Two strictly correlated dipoles in a Gaussian dot with a dome-shaped core

In the continuous plane, two dipoles have a density ρ that is the sum of a part ∝ (1 − r²/4)³ for r < 2, holding 0.8, and a part ∝ exp(−r²/25), holding 1.2. Pairs at distance d repel with w = 1/d³. V is the least mean repulsion of any plan, a joint distribution of the two positions with density ρ.

Bounds on the repulsion are rounded outwards (lower ones down, upper ones up). Gaps come from the printed numbers.

The distance is at most r₁ + r₂, with equality on opposite sides of the centre. Its mean is therefore at most ∫rρ ≈ 0.8·0.8127 + 1.2·4.431 ≈ 5.967, and as w is falling and convex, V ≥ w(∫rρ) ≥ 0.00470. Convexity also makes it best to match small radii with large ones, since swapping partners brings two distances closer together whenever one pair has both larger radii. With N(r) the mean number within r, the optimal plan has N(r₁) = t and N(r₂) = 2 − t, for t uniform in (0, 1). The two radii meet at r = 2.13.

To bound its energy, cut t into K equal slices. Since w is convex, a pair's mean repulsion in a slice is at least w at its mean distance (Jensen), and at most the chord of w there, drawn across all distances that the positions' ranges allow (w at the least, if they are unbounded). For K = 5, with the chords from unrounded radii:
t | inner radius | outer radius | mean distance | repulsion ≥ | ≤
0 to 0.2 | 0 to 0.509 | 6.69 to ∞ | 0.333 + 8.24 | 0.00158 | 0.00334
0.2 to 0.4 | 0.509 to 0.762 | 5.24 to 6.69 | 0.6382 + 5.913 | 0.00355 | 0.00393
0.4 to 0.6 | 0.762 to 1.01 | 4.16 to 5.24 | 0.88295 + 4.6861 | 0.00578 | 0.00630
0.6 to 0.8 | 1.01 to 1.32 | 3.18 to 4.16 | 1.153 + 3.672 | 0.00890 | 0.00990
0.8 to 1 | 1.32 to 2.13 | 2.13 to 3.18 | 1.641 + 2.674 | 0.01244 | 0.01612

Averaging over the slices, with the last upper bound standing for V in gap/V:
K | V ≥ | V ≤ | gap/V | time
1 | 0.00470 | 0.10277 | 1501% | <0.01 s
2 | 0.00606 | 0.01560 | 146% | <0.01 s
5 | 0.006450 | 0.007918 | 22% | 0.01 s
20 | 0.006527 | 0.006627 | 1.5% | 0.02 s
100 | 0.0065336 | 0.0065388 | 0.080% | 0.08 s
500 | 0.00653401 | 0.00653435 | 0.0052% | 0.4 s

The dual certificate is the Kantorovich potential u, with u′(r) = w′(r + f), where f is the partner's radius, and u(∞) = 0. Then u(r₁) + u(r₂) − w(d) is greatest on the plan, where it equals 0.03378, so V = ∫ρu − 0.03378. Uncertified values:
r | N(r) | f | w(r + f) | u(r) | u(f)
0.11 | 0.010 | 10.9 | 0.00075 | 0.03377 | 0.00076
0.25 | 0.052 | 8.86 | 0.00132 | 0.03373 | 0.00138
0.43 | 0.147 | 7.25 | 0.00221 | 0.03361 | 0.00238
0.64 | 0.300 | 5.886 | 0.00360 | 0.03335 | 0.00403
0.82 | 0.449 | 4.96 | 0.00518 | 0.03297 | 0.00600
1 | 0.594 | 4.193 | 0.00714 | 0.03236 | 0.00856
1.2 | 0.733 | 3.51 | 0.00957 | 0.03134 | 0.01201
1.6 | 0.903 | 2.664 | 0.01290 | 0.02821 | 0.01847
2.4 | 1.047 | 1.85 | 0.01303 | 0.02091 | 0.02591
3.7 | 1.306 | 1.14 | 0.00882 | 0.01091 | 0.03170
5.2 | 1.593 | 0.770 | 0.00470 | 0.00539 | 0.03310
7.2 | 1.849 | 0.436 | 0.00225 | 0.00242 | 0.03361